He in a trap: a lower bound from the local energy, built term by term

Electrons 1 and 2 move around a fixed nucleus of charge 2. Their distances from it are a and b, and from each other u, and ∇ acts on the coordinates of both. A harmonic trap of frequency 0.25 pulls both towards the nucleus. E is the ground-state energy. In atomic units
  H = −∇²/2 + V, with V = −2/a − 2/b + 1/u + a²/32 + b²/32.
A large variational calculation gives E ≈ −2.83307 (computed). The task is to prove a lower bound without a basis set.

Use Hylleraas's coordinates s = a + b, t = a − b and u. Let p = ab, and let c = (a² + b² − u²)/(2ab) be the cosine of the angle at the nucleus. So V = 1/u − 2s/p + s²/64 + t²/64, and the configurations are |t| ≤ u ≤ s. The lowest state is unique and has no nodes, so it is a function of s, t and u that is even in t. With Δ = ∇²,
  |∇s|² = 2, |∇t|² = 2, |∇u|² = 2, ∇s·∇t = 0, ∇s·∇u = s(1 − c)/u, ∇t·∇u = t(1 + c)/u, Δs = 2s/p, Δt = −2t/p, Δu = 4/u.

The local energy of φ = exp(−S) is
  W = Hφ/φ = V + ΔS/2 − |∇S|²/2.
For any state ψ of this form, integration by parts gives ⟨ψ|H − W|ψ⟩ = ∫|∇ψ − ψ∇φ/φ|²/2 ≥ 0, so E ≥ inf W (Barta's inequality). Here S must be finite inside the region. It may have cusps, but no kink across a surface, which would add a delta function to W. W is concave in the coefficients of S, so optimizing them is a convex problem with one constraint for each configuration, and only a few constraints are active. Adding a multiple of f to S changes W at the rate Δf/2 − ∇S·∇f. It can raise the best bound by at most its coefficient times the sum of these rates, weighted by the active constraints' Lagrange multipliers. Limits are for ε → 0⁺. Where W diverges, the constraint is that its leading coefficient is not negative, and the rates are those of that coefficient. The rates use the printed coefficients. Multipliers and optimized values are only computed. The multipliers add up to 1, apart from those where W diverges, and negligible ones are left out. “Proved” means that W ≥ the bound, with its denominators cleared, was verified rigorously for all configurations by Bernstein subdivision. Proved bounds are rounded down, and the gaps and their percentages come from the bounds and E as printed.

Start with S = αs + βu + γ(a² + b²), for which
  W = (2β + 1)/u + 6γ − β² + (α − 2)s/p + s²/64 + t²/64 − (α + γa + γb)² − (γa − γb)² − βs(1 − c)(α + γa + γb)/u − βt(1 + c)(γa − γb)/u.
With γ = −0.1, β = −0.08 and α = 2.05, E ≥ −3.2 is proved, which leaves a gap of 0.37 to the computed E.
At the optimum, the active constraints are:
  (1) s = 1.89, t = 1.38, u = 1.38 (in line on the same side of the nucleus): multiplier 0.55
  (2) s = 1.54, t = 0, u = 1.54 (in line on opposite sides of the nucleus): multiplier 0.45
Constraint (1) lies on u = t, where
  W = (2β + 1)/t + 6γ + s²/64 + t²/64 + 4(α − 2)s/(s² − t²) − (α + 0.5γ(s + t) + 0.5γ(s − t))² − (β + 0.5γ(s + t) − 0.5γ(s − t))².

Each new term comes from a scan of simple ones, with constants sized from the variational wave function. Every candidate in turn is added, with all the coefficients roughly optimized, and one is picked by how much of the gap it closes, with a penalty for a long Δf. The other candidates shown are sampled afterwards, favouring those that gain, but leaving out any that beat it or nearly tie. Pairs of the candidates shown are tried too, though some may be skipped. A pair is kept only if it looks clearly better than those tried that include the term picked and have no tiny coefficient. The search also tries dropping a term that it added earlier, or changing any constant in it. These tries are reported only when they are adopted.

Round 1. About 90 candidates are tried for a term δf, including these:
  f = t²u/(0.5 + s)³, Δf = 4t²(2 + c)/(u(0.5 + s)³) + 4u/(0.5 + s)³ − 4t²u/(p(0.5 + s)³) + 6st²(c − 1)/(u(0.5 + s)⁴) − 6st²u/(p(0.5 + s)⁴) + 24t²u/(0.5 + s)⁵.
  f = su²/(2 + s² + t²).
  f = t²/s, Δf = 4/s + 4t²/s³ − 6t²/(sp).
  f = t²/u, Δf = −4t²(1 + c)/u³ + 4/u − 4t²/(up).
  f = t²u/s², Δf = 4t²(1 + 2c)/(s²u) + 4u/s² + 12t²u/s⁴ − 8t²u/(s²p).
  f = s²/(5 + s), Δf = 4/(5 + s) + 4s²/(p(5 + s)) − 8s/(5 + s)² − 2s³/(p(5 + s)²) + 4s²/(5 + s)³.
  f = su²/(10 + s² + t²).
With all the coefficients optimized again:
  f | rates at (1), (2) | weighted sum | best δ | bound
  t²u/(0.5 + s)³ | 0.28, 0.36 | 0.32 | 0.096 | −3.16
  su²/(2 + s² + t²) | 1.7, −2.6 | −0.24 | −0.066 | −3.18
  t²/s | −3.0, 1.3 | −1.1 | −0.091 | −3.11
  t²/u | −7.6, 1.3 | −3.6 | −0.089 | −3.00
  t²u/s² | 0.86, 1.3 | 1.1 | 0.031 | −3.16
  s²/(5 + s) | 0.54, −0.25 | 0.18 | 0.19 | −3.16
  su²/(10 + s² + t²) | 0.85, −0.62 | 0.19 | 0.12 | −3.18
Keep t²/u, so that S = αs + βu + γ(a² + b²) + δt²/u.
With δ = −0.09, γ = −0.02, β = −0.17 and α = 1.89, E ≥ −3.001 is proved, which leaves a gap of 0.17.
At the optimum, the active constraints are:
  (1) s = 1.89, t = 1.02, u = 1.43 (78° apart as seen from the nucleus): multiplier 0.94
  (2) s = 0.33, t = 0, u = 0.33 (in line on opposite sides of the nucleus): multiplier 0.06
Constraint (2) lies on s = u, t = 0, where
  W = (4α + 2β + 2δ − 7)/u + 6γ + u²/64 − (α + β + γu)².

Round 2. About 90 candidates are tried for a term ηf, including these:
  f = u², Δf = 12.
  f = ln(10 + s²), Δf = 4/(10 + s²) + 4s²/(p(10 + s²)) − 8s²/(10 + s²)².
  f = t², Δf = 4 − 4t²/p.
  f = u³/(0.5 + s)², Δf = 24u/(0.5 + s)² − 12su(1 − c)/(0.5 + s)³ − 4su³/(p(0.5 + s)³) + 12u³/(0.5 + s)⁴.
  f = ln(3 + s²), Δf = 4/(3 + s²) + 4s²/(p(3 + s²)) − 8s²/(3 + s²)².
With all the coefficients optimized again:
  f | rates at (1), (2) | weighted sum | best η | bound
  u² | 1.5, 3.7 | 1.6 | 0.039 | −2.945
  ln(10 + s²) | −0.094, 0.76 | −0.043 | −0.40 | −2.983
  t² | −0.46, 2 | −0.31 | −0.019 | −2.990
  u³/(0.5 + s)² | 1.2, 1.2 | 1.2 | 0.039 | −2.963
  ln(3 + s²) | −0.36, 2.4 | −0.19 | −0.16 | −2.982
Keep u², so that S = αs + βu + γ(a² + b²) + δt²/u + ηu².
With η = 0.04, δ = −0.07, γ = −0.05, β = −0.281 and α = 1.926, E ≥ −2.949 is proved, which leaves a gap of 0.12.
At the optimum, the active constraints are:
  (1) s = 1.61, t = 0.81, u = 1.16 (73° apart as seen from the nucleus): multiplier 0.83
  (2) s = 2.8, t = 1.6, u = 2.8 (in line on opposite sides of the nucleus): multiplier 0.17
  (3) s = ε, t = 0, u = ε (both at the nucleus, in line on opposite sides of the nucleus): εW → 4α + 2β + 2δ − 7, multiplier 0.1
Constraint (2) lies on s = u, where
  W = (2β + 2δ + 1)/u + 6γ + 6η + t²/64 + u²/64 − 8δt²/(u(u² − t²)) + 4(α − 2)u/(u² − t²) − (α + β + 0.5γ(t + u) + 0.5γ(u − t) − δt²/u² + 2ηu)² − (0.5γ(t + u) − 0.5γ(u − t) + 2δt/u)².

Round 3. About 90 candidates are tried for a term ζf, including these:
  f = ln(0.5 + t²), Δf = 4/(0.5 + t²) − 4t²/(p(0.5 + t²)) − 8t²/(0.5 + t²)².
  f = u²/s, Δf = 4(2 + c)/s + 4u²/s³ − 2u²/(sp).
  f = ln(5 + u²), Δf = 12/(5 + u²) − 8u²/(5 + u²)².
  f = su²/(10 + s² + t²).
  f = u²/(s + u), Δf = 4(3s³ − st² − 2su² − 2t²u)/((s + u)²(s² − t²)).
  f = t²/(0.5 + s), Δf = 4/(0.5 + s) − 4t²/(p(0.5 + s)) − 2st²/(p(0.5 + s)²) + 4t²/(0.5 + s)³.
  f = ln(1 + u²), Δf = 12/(1 + u²) − 8u²/(1 + u²)².
With all the coefficients optimized again:
  f | rates at (1), (2), (3) | weighted sum | best ζ | bound
  ln(0.5 + t²) | −2.0, −1.4, 0 | −1.9 | −0.010 | −2.933
  u²/s | 1.6, −4.2, 0 | 0.61 | 0.037 | −2.931
  ln(5 + u²) | 0.303, −1.25, 0 | 0.039 | 0.083 | −2.944
  su²/(10 + s² + t²) | 0.349, −1.92, 0 | −0.037 | no gain (meaning under about 1% of what is left to gain)
  u²/(s + u) | 0.45, −1.7, 0.5 | 0.13 | 0.22 | −2.923
  t²/(0.5 + s) | 0.15, 0.21, 0 | 0.16 | 0.040 | −2.941
  ln(1 + u²) | 0.20, −1.9, 0 | −0.16 | −0.027 | −2.942
Keep u²/(s + u), so that S = αs + βu + γ(a² + b²) + δt²/u + ηu² + ζu²/(s + u).
With ζ = 0.22, η = 0.033, δ = −0.07, γ = −0.05, β = −0.417 and α = 1.966, E ≥ −2.927 is proved, which leaves a gap of 0.094.

So far, S = 1.966s − 0.417u − 0.05(a² + b²) − 0.07t²/u + 0.033u² + 0.22u²/(s + u)
gives E ≥ −2.927. The gap is 26% of the first one. Optimized, all the terms give −2.923, and leaving out one that was added earlier would give:
  without t²/u: −3.09
  without u²: −2.975

The search went further. Those steps are left out, as each gained little or was not proved, but they did lead to a better bound. The best one proved is E ≥ −2.892, which leaves a gap of 0.059, and comes from
  S = 1.967s − 0.382u − 0.006(a² + b²) − 0.086t²/u + 0.017u² + 0.15u²/(s + u) − 0.21 ln(3 + s²) + 0.02(ln(0.3 + a²) + ln(0.3 + b²)) + 0.06su²/(2 + s² + t²).